Raising a lower bound a few operators at a time: one C–C π bond and one C–H σ bond of 1-azabutadiene

1-azabutadiene (C₃H₅N, SMILES C=CC=N, with its heavy atoms numbered from the left). Bond lengths in Å: C1–C2 1.33; C1–H6 1.08. We keep 4 electrons in 4 localized RHF/cc-pVDZ orbitals, and freeze the other 26. Filled in the mean field: 1 = σ(C1–H6), 2 = π(C1–C2). Empty: 3 = π*(C1–C2), 4 = σ*(C1–H6).

Let a_p and b_p remove an up and a down electron from orbital p, and E_pq = a_p†a_q + b_p†b_q. Then H = Σ h_pq E_pq + ½ Σ (pq|rs) (E_pq E_rs − δ_qr E_ps) is defined by these rounded integrals, with h_pq = h_qp and (pq|rs) = (qp|rs) = (rs|pq). Any others are set to zero. That can drop small repulsion integrals. With that and the rounding, this H is only a model of the active space. Energies are in millihartree.
h11 = −2112, h22 = −1559, h33 = −1305, h44 = −1204, h14 = −135, h23 = −187
(11|11) = 704, (11|22) = 362, (11|33) = 398, (11|44) = 644, (22|22) = 442, (22|33) = 456, (22|44) = 361, (33|33) = 499, (33|44) = 398, (44|44) = 644
(12|12) = 16, (13|13) = 25, (14|14) = 153, (23|23) = 130, (24|24) = 11, (34|34) = 18
(11|14) = 6, (11|23) = 107, (22|14) = 70, (22|23) = −8, (33|14) = 87, (44|14) = −3, (44|23) = 104
(12|13) = 19, (12|24) = 11, (12|34) = 14, (13|24) = 13, (13|34) = 19, (14|23) = 35, (24|34) = 13

E₀ is the lowest energy of this finite-basis H for N↑ = 2 up and N↓ = 2 down electrons. Write u_p = a_p†a_p and d_p = b_p†b_p for the occupations. ⟨H⟩ is linear in the moments, the expectation values of normal-ordered products, which make up the reduced density matrices (RDMs). As H is real, we can take the state to be real, so that a product and its adjoint have the same moment. We also average every state over exchanging up and down, so that ⟨d1⟩ = ⟨u1⟩ and so on. Minimizing ⟨H⟩ over all values of the moments that meet a chosen set of necessary conditions is a semidefinite program, and gives a lower bound (the variational 2-RDM method, or bootstrap).

The N-representability conditions that we impose are:
- Sum rules: ⟨(N↑ − 2)X⟩ = ⟨(N↓ − 2)X⟩ = 0, where X is 1, a_p†a_q or b_p†b_q.
- Products of occupations have the moments of some probability distribution over determinants. Any other moment has the box bounds ±0.5.
- The square O†O has ⟨O†O⟩ ≥ 0 for every real combination O of the operators in a chosen basis, so that their moment matrix ⟨A†B⟩ is positive semidefinite. It has a block for each way of changing N↑ and N↓, up to exchanging them: a†a (with b†b and 1), a†b, aa, ba, a†a†, a†b†, a and a†. Complete blocks give the P (pair), Q (hole pair) and G (particle–hole) conditions.

This H is small enough to diagonalize, so we do that first. To make a trial state, we take the main kets of the exact lowest state, and optimize and round their amplitudes. This trial state, which we don't normalize, gives an upper bound. In its kets, pq creates the singlet pair a_p†b_q† + a_q†b_p†, and pp creates a_p†b_p†.
ψ = 200|11 22⟩ − 36|11 33⟩ − 17|22 44⟩ + 4|12 34⟩ − 3|22 33⟩ + 3|33 44⟩
Its energy is U ≈ −4818.961, and its correlation energy, counted from its first ket, is 39. The orbitals hold 1.98, 1.94, 0.06 and 0.02 electrons. By the gap we mean U minus the lower bound, and by a gain or loss a rise or fall of the lower bound. We also solve with complete blocks beforehand, and use that bound and E₀ to judge our progress and decide when to stop.

We start with the operators that come nearest to annihilating ψ, those whose ⟨A†A⟩ in ψ is under 0.3 times its average over all states with this number and spin:
Block a†a: all but the constant, u1, u2, a3†a1, a3†a2, a4†a1, a4†a2, d1, d2, b3†b1, b3†b2, b4†b1 and b4†b2
Block a†b: all but a3†b1, a3†b2, a4†b1 and a4†b2
Block aa: all but a2a1
Block ba: all but b1a1, b2a1, b1a2 and b2a2
Block a†a†: all but a3†a4†
Block a†b†: all but a3†b3†, a3†b4†, a4†b3† and a4†b4†
Block a: a3, a4
Block a†: a1†, a2†
The bound is then −5239.

At each step we look for single operators or small groups that would rule out the current minimizer, and shortlist them, mainly by cheap estimates that use ψ. We try each candidate by solving again, and keep the one that raises the bound most per operator. Those that we show or work through are picked afterwards: the winner, and a sample that favours large gains and violations. Choices are made before rounding, and ties or very near ties are broken arbitrarily. Gains, losses and computed bounds follow from the rounded gaps, so a very small gain or loss shows as zero. Moments, matrix entries, weights and other diagnostics are each rounded from unrounded values, so they can disagree in the last digits, or show as zero when small. Numbers are computed in floating point unless they are called proved. Proved bounds are rounded outwards, and the windows between them come from the printed numbers, as do percentages. By the minimizer we mean the optimal moments, taken near their analytic centre if they aren't unique.

The dual solution is a certificate: it writes ⟨H⟩ as the bound plus nonnegative terms, such as weighted squares. A term's slack is its value in ψ, so the slacks add up to the gap and show where the bound, or ψ, falls short. In a tight certificate, an operator's square can therefore have a large weight only if the operator nearly annihilates ψ. A certificate's split into squares isn't unique, so squares that we quote in different places can come from different splits. In tables, O combines the new operators, and perhaps some already in the basis, so that its square has a negative average at the minimizer.

Step 1. The gap is 420. We try 27 candidates, and show 9.
Terms with most slack, taking at most one from each block: 306(0.5 + ⟨a1†b1†b4a4⟩) has 127; 260(0.5 + ⟨a2†b2†b3a3⟩) has 85; 140(0.5 + ⟨a1†b2†b3a4⟩) has 67.
The off-diagonal moments that lower the minimizer's energy most, relative to ψ, are ⟨a1†b1†b4a4⟩ = −0.5 (−0.08 in ψ; coefficient 306 in ⟨H⟩, counting every term with this moment), ⟨a2†b2†b3a3⟩ = −0.5 (−0.17 in ψ; coefficient 260 in ⟨H⟩), ⟨a1†b2†b3a4⟩ = −0.5 (−0.02 in ψ; coefficient 140 in ⟨H⟩) and ⟨a1†a2†a4a3⟩ = 0.5 (0.00 in ψ; coefficient −88 in ⟨H⟩).
add | O | ⟨O†O⟩ | in ψ | gain
a3†a2 | a1†a4 + b1†b4 + 0.7 a3†a2 | −0.91 | 0.46 | 214
a4†a1 | a2†a3 + b1†b4 + 0.7 a4†a1 | −0.91 | 0.41 | 242
a4†a2 | a1†a3 − b1†b3 − 0.7 a4†a2 | −0.91 | 0.45 | 76
b3†b2 | a1†a4 + a2†a3 + 0.7 b3†b2 | −0.91 | 0.25 | 214
b4†b1 | a1†a4 + a2†a3 + 0.7 b4†b1 | −0.91 | 0.39 | 242
a3†b2, a4†b1 | a1†b4 − 0.4 a3†b2 − 0.4 a4†b1 | −0.48 | 0.24 | 264
b1a1 | b3a3 + 0.4 b1a1 | −0.24 | 0.18 | 161
b1a1, b2a2 | b3a3 + 0.4 b1a1 + 0.4 b2a2 | −0.48 | 0.19 | 275
a3†b3† | a1†b1† + 0.4 a3†b3† | −0.24 | 0.15 | 131
We keep a4†a1, which moves an electron from σ(C1–H6) to σ*(C1–H6). To see why b1†b4 and a4†a1 go together, note that b1†b4|22 44⟩ = a4†a1|11 22⟩. These kets have amplitudes −17 and 200 in ψ, so they cancel in b1†b4 + 0.085 a4†a1. Its square averages to 0.00039 in ψ, against 0.0075 for b1†b4 alone. The new certificate has a4†a1 in the square of b1†b4 + 0.46 b2†b3 + 0.29 a2†a3 + 0.16 a4†a1 + …, with weight 952, and its cross terms with a4†a1 supply all of the coefficient 306 of ⟨a1†b1†b4a4⟩ in ⟨H⟩.

Step 2. The gap is 177.6. We try 28 candidates, and show 13.
Slack in each block or other part of the certificate, leaving out any that rounds to zero: box bounds 145, determinants 1, a†a 26, a†b 3, a†b† 3.
(a) The minimizer has ⟨a1†b1†b3a3⟩ = −0.5 (−0.01 in ψ; coefficient 50 in ⟨H⟩), ⟨u1⟩ = 0.99, ⟨u3⟩ = 0.02, ⟨u1d1⟩ = 0.98 and ⟨u3d3⟩ = 0.01. For O = a1†b1† + 0.4 a3†b3†,
⟨O†O⟩ = [1 − 2⟨u1⟩ + ⟨u1d1⟩] + 0.16[1 − 2⟨u3⟩ + ⟨u3d3⟩] + 0.8⟨a1†b1†b3a3⟩ = 0.00 + 0.16 − 0.40 = −0.24, against 0.15 in ψ.
Adding a3†b3† would constrain ⟨a2†b2†b3a3⟩ and ⟨a1†b1†b3a3⟩, whose box-bound terms have slack 85 + 24 = 109. It gains 105.3.
(b) The minimizer has ⟨u1u3⟩ = 0.02. For O = a1†a3 + 0.4 b3†b1,
⟨O†O⟩ = [⟨u3⟩ − ⟨u1u3⟩] + 0.16[⟨u1⟩ − ⟨u1u3⟩] + 0.8⟨a1†b1†b3a3⟩ = 0.00 + 0.16 − 0.40 = −0.24, against 0.14 in ψ.
Adding b3†b1 would constrain ⟨a1†b2†b4a3⟩ and ⟨a1†b1†b3a3⟩, whose box-bound terms have slack 25 + 24 = 49. It gains 47.7.
(c) The minimizer has ⟨a2†b2†b3a3⟩ = −0.5 (−0.17 in ψ; coefficient 260 in ⟨H⟩), ⟨u2⟩ = 0.98 and ⟨u2u3⟩ = 0. For O = a2†a3 + 0.4 b3†b2,
⟨O†O⟩ = [⟨u3⟩ − ⟨u2u3⟩] + 0.16[⟨u2⟩ − ⟨u2u3⟩] + 0.8⟨a2†b2†b3a3⟩ = 0.02 + 0.16 − 0.40 = −0.22, against 0.047 in ψ.
Adding b3†b2 would constrain ⟨a2†b2†b3a3⟩, whose box-bound term has slack 85. It gains 97.0.
Gains from other candidates: a3†a1 → 47.7; a3†a1 and a4†a2 → 58.7; a3†a2 → 105.5; a4†a2 → 34.6; a3†b2 → 108.7; a4†b2 → 12.5; b1a1 → 24.0; b2a2 → 92.3; a4†b3† → 24.7; a4†b4† → 12.2.
We keep a3†b2, which moves an electron from π(C1–C2) to π*(C1–C2) and flips its spin. Note that a2†b3|11 33⟩ = −a3†b2|11 22⟩. These kets have amplitudes −36 and 200 in ψ, so they cancel in a2†b3 − 0.18 a3†b2. Its square averages to 0.00040 in ψ, against 0.032 for a2†b3 alone. The new certificate has a3†b2 in the square of a2†b3 + 0.36 a2†b2 + 0.36 a3†b3 − 0.29 a3†b2 + …, with weight 452, and its cross terms with a3†b2 supply all of the coefficient 260 of ⟨a2†b2†b3a3⟩ in ⟨H⟩.

Step 3. The gap is 68.9. We try 26 candidates, and show 10.
Slack by part: box bounds 35, a†a 26, a†b 6, ba 1, a†b† 1.
Terms with most slack: 50(0.5 + ⟨a1†b1†b3a3⟩) has 24; the square of b1†b4 + 0.61 b2†b3 + 0.4 a2†a3 − 0.34 a1†a4 + … with weight 418 has 22; 22(0.5 + ⟨a2†b2†b4a4⟩) has 11.
(a) The minimizer has ⟨a1†b1†b3a3⟩ = −0.5 (−0.01 in ψ; coefficient 50 in ⟨H⟩), ⟨u1⟩ = 0.99, ⟨u3⟩ = 0.08 and ⟨u1d3⟩ = 0.08. For O = a1†b3 − 0.4 a3†b1,
⟨O†O⟩ = [⟨u3⟩ − ⟨u1d3⟩] + 0.16[⟨u1⟩ − ⟨u1d3⟩] + 0.8⟨a1†b1†b3a3⟩ = 0.00 + 0.15 − 0.40 = −0.25, against 0.14 in ψ.
Adding a3†b1 would constrain ⟨a1†b1†b3a3⟩, whose box-bound term has slack 24. It gains 33.7.
(b) The minimizer has ⟨u1u3⟩ = 0.08. For O = a1†a3 + 0.4 b3†b1,
⟨O†O⟩ = [⟨u3⟩ − ⟨u1u3⟩] + 0.16[⟨u1⟩ − ⟨u1u3⟩] + 0.8⟨a1†b1†b3a3⟩ = 0.00 + 0.15 − 0.40 = −0.25, against 0.14 in ψ.
Adding b3†b1 would constrain ⟨a1†b1†b3a3⟩, whose box-bound term has slack 24. It gains 23.9.
(c) The minimizer has ⟨a1†b2†b3a4⟩ = −0.27 (−0.02 in ψ; coefficient 140 in ⟨H⟩), ⟨u2⟩ = 0.92, ⟨u4⟩ = 0.01, ⟨u1u4⟩ = 0 and ⟨u2u3⟩ = 0. For O = b1†b4 + 0.3 a3†a2,
⟨O†O⟩ = [⟨u4⟩ − ⟨u1u4⟩] + 0.09[⟨u2⟩ − ⟨u2u3⟩] + 0.6⟨a1†b2†b3a4⟩ = 0.010 + 0.083 − 0.162 = −0.069, against 0.083 in ψ.
Adding a3†a2 gains 23.5.
Gains from other candidates: a3†a1 → 23.9; b4†b2 → 11.0; a3†b1 and a4†b2 → 46.4; a4†b2 → 20.6; b2a1 → 10.9; b2a2 → 11.3; a3†b3† → 24.3.
We keep a3†b1, which moves an electron from σ(C1–H6) to π*(C1–C2) and flips its spin. The new certificate has a3†b1 in the square of a2†b4 + 0.48 a1†b3 − 0.27 a3†b4 − 0.12 a3†b1 + …, with weight 440, and its cross terms with a3†b1 supply all of the coefficient 50 of ⟨a1†b1†b3a3⟩ in ⟨H⟩.

Step 4. The gap is 35.2. We try 24 candidates, and show 8.
Slack by part: box bounds 11.0, determinants 0.2, a†a 11.9, a†b 9.9, aa 0.1, ba 0.9, a†a† 0.1, a†b† 1.1.
Terms with most slack: 22(0.5 + ⟨a2†b2†b4a4⟩) has 11; the square of b1†b4 + 0.31 a2†a3 + 0.18 a4†a1 + 0.13 b2†b3 + … with weight 811 has 11.
Off the diagonal, the energy is lowered most by ⟨a1†a2†a4a3⟩ = 0.18 (0.00 in ψ; coefficient −88 in ⟨H⟩), ⟨a2†b2†b3a3⟩ = −0.22 (−0.17 in ψ; coefficient 260 in ⟨H⟩) and ⟨a2†b2†b4a4⟩ = −0.5 (0.00 in ψ; coefficient 22 in ⟨H⟩).
The minimizer has ⟨a1†a2†a4a3⟩ = 0.18 (0.00 in ψ; coefficient −88 in ⟨H⟩), ⟨u1⟩ = 0.99, ⟨u4⟩ = 0.013, ⟨u1u3⟩ = 0.05 and ⟨u2u4⟩ = 0.008. For O = b2†b4 − 0.2 b3†b1,
⟨O†O⟩ = [⟨u4⟩ − ⟨u2u4⟩] + 0.04[⟨u1⟩ − ⟨u1u3⟩] − 0.4⟨a1†a2†a4a3⟩ = 0.005 + 0.038 − 0.072 = −0.029, against 0.039 in ψ.
Adding b3†b1 gains 3.5.
Other candidates:
add | O | ⟨O†O⟩ | in ψ | gain
a3†a2 | a1†a4 + 0.6 b2†b3 + 0.3 a3†a2 | −0.054 | 0.043 | 12.1
a4†a2 | b2†b4 + 0.4 a4†a2 | −0.25 | 0.15 | 13.2
a4†b1 | a1†b4 − 0.1 a4†b1 | −0.0087 | 0.00061 | 3.6
a4†b2 | a2†b4 − 0.4 a4†b2 | −0.24 | 0.15 | 12.7
b2a2 | b4a4 + 0.4 b2a2 | −0.25 | 0.16 | 11.0
a3†b3† | a1†b1† + 0.9 a2†b2† + 0.3 a3†b3† | −0.033 | 0.022 | 1.5
a4†b4† | a2†b2† + 0.4 a4†b4† | −0.19 | 0.19 | 11.4
We keep a4†a2, which moves an electron from π(C1–C2) to σ*(C1–H6).

If a square averages to −v at the minimizer, forcing it up to zero should raise the bound by about kv²/2, where k is its stiffness. A new operator often gains more than that, since it allows other squares too. One extra solve gives the stiffness of every square: 1/k = gᵀ(∇²Φ)⁻¹g, where g is the gradient of that average with respect to the independent moments, and Φ = −μ Σ log det is the interior-point solver's barrier, summed over the blocks and scalar inequalities, at the central path's point with μ = gap/200. These estimates can be a poor guide, so we leave them out at steps where box bounds account for much of the gap, and out of a step's table, or its set of worked examples, if that has an estimate far above the gap.

Step 5. The gap is 21.99. We try 25 candidates, and show 9.
Terms with most slack: the square of b1†b4 + 0.15 a4†a1 + 0.14 a2†a3 + 0.11 b2†b3 + … with weight 1011 has 7; the square of a2†b4 + 0.47 a1†b3 − 0.19 a3†b4 − 0.15 a2†b1 + … with weight 377 has 5.
(a) The minimizer has ⟨u1d4⟩ = 0.013 (0.000 in ψ), ⟨a1†b1†b4a4⟩ = −0.122 (−0.08 in ψ; coefficient 306 in ⟨H⟩), ⟨u1⟩ = 0.98 and ⟨u4⟩ = 0.017. For O = a1†b4 − 0.1 a4†b1,
⟨O†O⟩ = [⟨u4⟩ − ⟨u1d4⟩] + 0.01[⟨u1⟩ − ⟨u1d4⟩] + 0.2⟨a1†b1†b4a4⟩ = 0.0040 + 0.0097 − 0.0244 = −0.0107, against 0.0006 in ψ.
Adding a4†b1 would give the enlarged matrix the lowest eigenvalue −0.014, whose eigenvector's square has stiffness 42000, which suggests a gain of 4.1. It gains 3.29.
(b) The minimizer has ⟨u4d4⟩ = 0.004 (0.007 in ψ) and ⟨u1d1⟩ = 0.97. For O = b4a4 + 0.1 b1a1,
⟨O†O⟩ = ⟨u4d4⟩ + 0.01⟨u1d1⟩ + 0.2⟨a1†b1†b4a4⟩ = 0.0040 + 0.0097 − 0.0244 = −0.0107, against 0.0002 in ψ.
Adding b1a1 would give eigenvalue −0.012 and stiffness 30000, so we expect 2.2. It gains 2.49.
(c) The minimizer has ⟨a1†b2†b3a4⟩ = −0.11 (−0.02 in ψ; coefficient 140 in ⟨H⟩). For A = b1†b4, B = b2†b3, C = a3†a2 and D = a4†a1,
⟨A†A⟩ = ⟨u4⟩ − ⟨u1u4⟩ = 0.017
⟨A†B⟩ = −⟨a1†a3†a4a2⟩ = 0.010, ⟨B†B⟩ = ⟨u3⟩ − ⟨u2u3⟩ = 0.044
⟨A†C⟩ = ⟨a1†b2†b3a4⟩ = −0.107, ⟨B†C⟩ = ⟨a2†b2†b3a3⟩ = −0.197, ⟨C†C⟩ = ⟨u2⟩ − ⟨u2u3⟩ = 0.96
⟨A†D⟩ = ⟨a1†b1†b4a4⟩ = −0.12, ⟨B†D⟩ = ⟨a1†b2†b3a4⟩ = −0.11, ⟨C†D⟩ = −⟨a1†a3†a4a2⟩ = 0.01, ⟨D†D⟩ = ⟨u1⟩ − ⟨u1u4⟩ = 0.98
So O = A + 0.9B + 0.3C + 0.2D has ⟨O†O⟩ = −0.061, against 0.023 in ψ.
Adding a3†a2 would give eigenvalue −0.039 and stiffness 11000, so we expect 8.4. It gains 9.23.
Gains from other candidates: a3†a2, b3†b2 and b4†b1 → 12.31; b3†b1 → 1.71; b3†b2 → 5.70; b4†b2 → 0.77; a3†b3† → 1.23; a3†b4† → 0.22.
We keep a3†a2, which moves an electron from π(C1–C2) to π*(C1–C2). Note that b2†b3|11 33⟩ = a3†a2|11 22⟩. These kets have amplitudes −36 and 200 in ψ, so they cancel in b2†b3 + 0.18 a3†a2. Its square averages to 0.00040 in ψ, against 0.032 for b2†b3 alone. The new certificate has a3†a2 in the square of b1†b4 + 0.96 b2†b3 + 0.61 a1†a4 + 0.24 a3†a2 + …, with weight 201, and its cross terms with a3†a2 supply 95 of the coefficient 140 of ⟨a1†b2†b3a4⟩ in ⟨H⟩.

Step 6. The gap is 12.76. We try 24 candidates, and show 10.
Slack by part: determinants 0.3, a†a 5.9, a†b 5.4, aa 0.1, ba 0.7, a†a† 0.1, a†b† 0.3.
Terms with most slack: the square of b1†b4 + 0.19 a1†a4 + 0.15 b2†b3 + 0.13 a4†a1 + … with weight 1135 has 2.8; the square of a1†b3 − 0.42 a1†b2 + 0.35 a2†b4 − 0.26 a3†b4 + … with weight 222 has 2.6.
Off the diagonal, the energy is lowered most by ⟨a1†b1†b4a4⟩ = −0.12 (−0.08 in ψ; coefficient 306 in ⟨H⟩), ⟨a1†a2†a4a3⟩ = 0.07 (0.00 in ψ; coefficient −88 in ⟨H⟩) and ⟨d2a1†a4⟩ = −0.021 (0.000 in ψ; coefficient 280 in ⟨H⟩).
The minimizer has ⟨a1†a2†a4a3⟩ = 0.07 (0.00 in ψ; coefficient −88 in ⟨H⟩) and ⟨a1†b1†b4a4⟩ = −0.12 (−0.08 in ψ; coefficient 306 in ⟨H⟩). For A = b1†b4, B = a2†a3, C = a4†a1 and D = b3†b2,
⟨A†A⟩ = ⟨u4⟩ − ⟨u1u4⟩ = 0.016
⟨A†B⟩ = ⟨a1†b3†b2a4⟩ = 0.006, ⟨B†B⟩ = ⟨u3⟩ − ⟨u2u3⟩ = 0.036
⟨A†C⟩ = ⟨a1†b1†b4a4⟩ = −0.123, ⟨B†C⟩ = −⟨a1†a2†a4a3⟩ = −0.068, ⟨C†C⟩ = ⟨u1⟩ − ⟨u1u4⟩ = 0.98
⟨A†D⟩ = −⟨a1†a2†a4a3⟩ = −0.068, ⟨B†D⟩ = ⟨a2†b2†b3a3⟩ = −0.176, ⟨C†D⟩ = ⟨a1†b3†b2a4⟩ = 0.01, ⟨D†D⟩ = ⟨u2⟩ − ⟨u2u3⟩ = 0.96
So O = A + 0.9B + 0.2C + 0.2D has ⟨O†O⟩ = −0.030, against 0.015 in ψ.
Adding b3†b2 would give eigenvalue −0.016 and stiffness 25000, so we expect 3.2. It gains 2.72.
Other candidates:
add | lowest eigenvector of the enlarged matrix | eigenvalue −v | eigenvector's square in ψ | k | kv²/2 | gain
a3†a1, b3†b1, b4†b2 | 0.5 a1†a3 − 0.5 b1†b3 + 0.5 a2†a4 − 0.5 b2†b4 + … | −0.026 | 0.028 | 12000 | 4.1 | 3.15
a3†a1, b4†b2 | 0.7 b1†b3 − 0.5 a2†a4 + 0.4 b2†b4 − 0.2 a1†a3 + … | −0.018 | 0.023 | 22000 | 3.6 | 3.02
a4†b1 | 0.9 a1†b4 + 0.4 a2†b3 + 0.2 a1†b1 − 0.1 a4†b1 + … | −0.015 | 0.0026 | 47000 | 5.3 | 3.64
b1a1 | 0.9 b4a4 + 0.3 b3a3 + 0.1 b1a1 − 0.08 b4a1 + … | −0.013 | 0.0062 | 17000 | 1.4 | 2.76
b1a1, b2a2 | 0.7 b4a4 + 0.6 b3a3 + 0.2 b2a2 + 0.2 b1a1 + … | −0.034 | 0.0089 | 4100 | 2.4 | 4.63
b2a2 | 0.7 b4a4 + 0.7 b3a3 + 0.2 b2a2 − 0.1 b4a1 + … | −0.012 | 0.0071 | 5900 | 0.42 | 0.82
a3†b3† | 0.7 a1†b1† + 0.6 a2†b2† + 0.2 a3†b3† − 0.1 a1†b4† + … | −0.020 | 0.0078 | 8800 | 1.8 | 2.21
a3†b3†, a4†b4† | 0.8 a1†b1† + 0.6 a2†b2† + 0.2 a3†b3† + 0.1 a4†b4† + … | −0.039 | 0.0090 | 4800 | 3.7 | 6.45
a4†b4† | 0.9 a1†b1† − 0.3 a1†b4† − 0.3 a4†b1† + 0.1 a4†b4† + … | −0.015 | 0.0056 | 18000 | 2.0 | 2.53
We keep a4†b1, which moves an electron from σ(C1–H6) to σ*(C1–H6) and flips its spin. Note that a1†b4|22 44⟩ = −a4†b1|11 22⟩. These kets have amplitudes −17 and 200 in ψ, so they cancel in a1†b4 − 0.085 a4†b1. Its square averages to 0.00039 in ψ, against 0.0075 for a1†b4 alone. The new certificate has a4†b1 in the square of a1†b4 + 0.3 a1†b1 + 0.19 a2†b3 − 0.11 a4†b1 + …, with weight 471, and its cross terms with a4†b1 supply 106 of the coefficient 306 of ⟨a1†b1†b4a4⟩ in ⟨H⟩.

Step 7. The gap is 9.12. We try 21 candidates, and show 8.
Terms with most slack: the square of a1†b3 − 0.56 a1†b2 + 0.23 a2†b4 − 0.2 a4†b3 + … with weight 242 has 2.6; the square of b3†b4 − 0.99 b2†b4 + 0.87 a1†a3 + 0.42 a3†a4 + … with weight 79 has 2.0; the square of b4a2 − b2a4 + 0.36 b3a1 − 0.36 b1a3 + … with weight 47 has 0.7.
Off the diagonal, the energy is lowered most by ⟨a1†b1†b4a4⟩ = −0.111 (−0.084 in ψ; coefficient 306 in ⟨H⟩), ⟨a1†a2†a4a3⟩ = 0.06 (0.00 in ψ; coefficient −88 in ⟨H⟩), ⟨a1†b1†b3a3⟩ = −0.09 (−0.01 in ψ; coefficient 50 in ⟨H⟩) and ⟨a1†a4⟩ = 0.006 (0.000 in ψ; coefficient −540 in ⟨H⟩).
add | eigenvector | −v | in ψ | k | kv²/2 | gain
b3†b1 | 0.7 a1†a3 − 0.6 b2†b4 + 0.1 b3†b1 − 0.1 a4†a2 + … | −0.012 | 0.019 | 29000 | 2.1 | 2.07
b3†b2 | 0.7 b1†b4 + 0.6 a2†a3 + 0.2 b3†b2 + 0.1 b2†b3 + … | −0.013 | 0.0051 | 28000 | 2.4 | 2.55
b4†b1 | 0.7 a1†a4 + 0.7 b2†b3 + 0.2 a3†a2 + 0.1 b4†b1 + … | −0.013 | 0.0051 | 29000 | 2.5 | 2.57
b4†b2 | 0.5 a2†a4 − 0.5 b2†b4 + 0.5 a1†a3 + 0.07 b4†b2 + … | −0.0010 | 0.0092 | 82000 | 0.04 | 0.09
a4†b2 | 0.8 a1†b3 + 0.6 a2†b4 − 0.2 a3†b4 − 0.07 a4†b2 + … | −0.0032 | 0.0071 | 69000 | 0.35 | 0.61
b1a1, b2a2 | 0.7 b3a3 + 0.7 b4a4 + 0.2 b2a2 + 0.1 b1a1 + … | −0.031 | 0.0072 | 5700 | 2.7 | 3.37
a3†b3†, a4†b4† | 0.7 a1†b1† + 0.7 a2†b2† + 0.2 a3†b3† + 0.1 a4†b4† + … | −0.032 | 0.0071 | 5700 | 2.9 | 3.90
a4†b4† | 0.9 a1†b1† + 0.3 a2†b2† + 0.3 a2†b3† + 0.1 a4†b4† + … | −0.0037 | 0.0060 | 23000 | 0.16 | 0.28
We keep b4†b1, which moves an electron from σ(C1–H6) to σ*(C1–H6). Note that a1†a4|22 44⟩ = b4†b1|11 22⟩. These kets have amplitudes −17 and 200 in ψ, so they cancel in a1†a4 + 0.085 b4†b1. Its square averages to 0.00039 in ψ, against 0.0075 for a1†a4 alone. The new certificate has b4†b1 in the square of a1†a4 + 0.51 b1†b4 + 0.37 b2†b3 + 0.1 b4†b1 + …, with weight 386, and its cross terms with b4†b1 supply 80 of the coefficient 306 of ⟨a1†b1†b4a4⟩ in ⟨H⟩.

Step 8. The gap is 6.55. We try 12 candidates, and show 7.
Slack by part: determinants 0.2, a†a 3.4, a†b 2.4, ba 0.1, a†b† 0.5.
Off the diagonal, the energy is lowered most by ⟨a1†b1†b4a4⟩ = −0.102 (−0.084 in ψ; coefficient 306 in ⟨H⟩), ⟨a1†b1†b3a3⟩ = −0.09 (−0.01 in ψ; coefficient 50 in ⟨H⟩) and ⟨a2†b2†b4a4⟩ = −0.09 (0.00 in ψ; coefficient 22 in ⟨H⟩).
add | eigenvector | −v | in ψ | k | kv²/2 | gain
a3†a1 | 0.7 b1†b3 + 0.6 b2†b4 + 0.2 b1†b2 + 0.08 a3†a1 + … | −0.0020 | 0.0062 | 80000 | 0.16 | 0.32
a3†a1, b3†b1, b4†b2 | 0.5 a1†a3 − 0.5 b1†b3 + 0.5 a2†a4 − 0.5 b2†b4 + … | −0.0043 | 0.0082 | 28000 | 0.26 | 0.42
a4†b2 | 0.7 a2†b4 + 0.7 a1†b3 − 0.1 a3†b4 − 0.08 a4†b2 + … | −0.0045 | 0.0084 | 80000 | 0.81 | 1.01
b1a1, b2a2 | 0.7 b4a4 + 0.7 b3a3 + 0.2 b2a2 + 0.1 b1a1 + … | −0.034 | 0.0079 | 5200 | 3.0 | 3.57
b2a2 | 0.7 b3a3 + 0.7 b4a4 + 0.2 b2a2 − 0.03 b4a1 + … | −0.016 | 0.0087 | 7900 | 1.0 | 1.53
a3†b3† | 0.7 a2†b2† + 0.7 a1†b1† + 0.2 a3†b3† + … | −0.016 | 0.0064 | 8000 | 1.0 | 1.76
a3†b3†, a4†b4† | 0.7 a1†b1† + 0.7 a2†b2† + 0.2 a3†b3† + 0.1 a4†b4† + … | −0.034 | 0.0080 | 5000 | 2.9 | 3.61
We keep a3†b3† and a4†b4†. The new certificate has a4†b4† in the square of a1†b1† + 0.18 a2†b2† + 0.1 a4†b4† + 0.06 a3†b3† + …, with weight 529, and its cross terms with a4†b4† supply 103 of the coefficient 306 of ⟨a1†b1†b4a4⟩ in ⟨H⟩.

Step 9. The gap is 2.944. We try 15 candidates, and show 7.
Slack by part: determinants 0.28, a†a 1.69, a†b 0.52, aa 0.03, ba 0.04, a†a† 0.03, a†b† 0.35.
Terms with most slack: the square of b1†b2 + 0.98 a1†a2 + 0.6 b2†b4 + 0.57 b1†b3 + … with weight 57 has 0.9; the square of a4†b4 + a1†b1 + 0.79 a1†b4 − 0.25 a2†b3 + … with weight 181 has 0.32; the square of a2†b2† + 0.93 a1†b1† − 0.55 a2†b3† − 0.55 a3†b2† + … with weight 192 has 0.26.
Off the diagonal, the energy is lowered most by ⟨d2a1†a4⟩ = −0.008 (0.000 in ψ; coefficient 280 in ⟨H⟩), ⟨a2†a3⟩ = 0.0029 (0.0000 in ψ; coefficient −748 in ⟨H⟩) and ⟨a1†b1†b4a4⟩ = −0.091 (−0.084 in ψ; coefficient 306 in ⟨H⟩).
add | eigenvector | −v | in ψ | k | kv²/2 | gain
a3†a1 | 0.7 b1†b3 + 0.6 b2†b4 + 0.2 a3†a4 + 0.04 a3†a1 + … | −0.0012 | 0.0012 | 190000 | 0.14 | 0.267
b3†b1 | 0.6 a1†a3 + 0.5 a2†a4 + 0.4 b3†b4 + 0.03 b3†b1 + … | −0.00039 | 0.0031 | 470000 | 0.036 | 0.069
b3†b2 | 0.7 a2†a3 + 0.7 b2†b3 + 0.1 a3†a2 + 0.1 b3†b2 + … | −0.00027 | 0.00032 | 210000 | 0.008 | 0.028
a4†b2 | 0.7 a1†b3 + 0.7 a2†b4 − 0.06 a3†b4 − 0.04 a4†b2 + … | −0.0014 | 0.0011 | 290000 | 0.28 | 0.248
b1a1, b2a2 | 0.7 b4a4 + 0.7 b3a3 + 0.1 b2a2 + 0.08 b1a1 + … | −0.012 | 0.0004 | 12000 | 0.86 | 0.889
b2a2 | 0.8 b3a3 + 0.6 b4a4 + 0.2 b2a2 + 0.03 b3a2 + … | −0.0063 | 0.0037 | 15000 | 0.30 | 0.447
a3†b4†, a4†b3† | 0.7 a1†b2† + 0.7 a2†b1† + 0.04 a3†b4† + 0.04 a4†b3† + … | −0.0014 | 0.00045 | 130000 | 0.13 | 0.173
We keep b2a2, which takes a pair from π(C1–C2).

Step 10. The gap is 2.497. We try 18 candidates.
As a check, we then solve for each operator not yet in block a†a, with these gains: the constant → 0.023; u1 → 0.023; u2 → 0.023; a3†a1 → 0.099; d1 → 0.023; d2 → 0.024; b3†b1 → 0.053; b3†b2 → 0.043; b4†b2 → 0.004.
And for each not yet in block a†b: a4†b2 → 0.081.
And for each not yet in block ba: b1a1 → 0.442; b2a1 → 0.000; b1a2 → 0.000.
The best of these is also the best of our candidates. We keep b1a1, which takes a pair from σ(C1–H6). The new certificate has b1a1 in the square of b3a3 + 0.22 b4a4 + 0.18 b2a2 + 0.04 b1a1 + …, with weight 243, and its cross terms with b1a1 supply 21 of the coefficient 50 of ⟨a1†b1†b3a3⟩ in ⟨H⟩.

With 11 operators added, the bound is −4821.016 and the gap is 2.055. We stop here, because little is left to gain in this way.

To judge what completing one block would gain, we can add up kv²/2 over the negative eigenvectors that it would have at the last minimizer:
block | lowest eigenvalue | Σ kv²/2 | gain
a†a | −0.00061 | 0.20 | 0.153
a†b | −0.00034 | 0.030 | 0.041
aa | 0 | 0 | 0.000
ba | −0.0016 | 0.18 | 0.196
a†a† | 0 | 0 | 0.000
a†b† | −0.0016 | 0.21 | 0.205
Completing every block, which gives all of P, Q and G, would leave a gap of 1.691. Adding the T1 and T2 conditions as well, ⟨O†O + OO†⟩ ≥ 0 for every cubic O, would leave 0.225.

To see which of the first 9 choices still matter, we take each out of the final basis in turn:
operators | gain when added | loss if removed now
a4†a1 | 242 | 5.04
a3†b2 | 108.7 | 2.06
a3†b1 | 33.7 | 0.064
a4†a2 | 13.2 | 0.003
a3†a2 | 9.23 | 13.43
a4†b1 | 3.64 | 1.22
b4†b1 | 2.57 | 2.25
a3†b3†, a4†b4† | 3.61 | 0.928
b2a2 | 0.447 | 0.625

The sum-of-squares certificate for the conditions that we chose, rounded to rational numbers and verified in exact arithmetic, proves E₀ ≥ −4821.017. These are some of its main squares:
weight | operator | slack
658 | b1†b4 + 0.52 a1†a4 + 0.26 b2†b3 − 0.12 a2†a3 + … | 0.34
500 | a1†b4 + 0.4 a1†b1 + 0.35 a4†b4 − 0.09 a3†b3 + … | 0.19
288 | b3a3 − 0.31 b3a2 − 0.31 b2a3 + 0.18 b2a2 + … | 0.08
262 | a2†b3 + 0.42 a2†b2 − 0.23 a1†b1 − 0.2 a4†b4 + … | 0.12
205 | a1†a4 + 0.27 b2†b3 − 0.17 a2†a3 + 0.09 d3 + … | 0.05
109 | a1†b1† + 0.42 a2†b2† + 0.24 a1†b4† + 0.24 a4†b1† + … | 0.02
Since b1†b4 takes an electron from the nearly empty σ*(C1–H6), it nearly annihilates ψ, and its square averages to only 0.0075 there.

With the trial state, we have proved −4821.017 ≤ E₀ ≤ −4818.961, a window of 2.056, or 5.3% of ψ's correlation energy. Our earlier diagonalization gave E₀ ≈ −4819.185, so the lower bound is off by 1.832 and the upper by 0.224.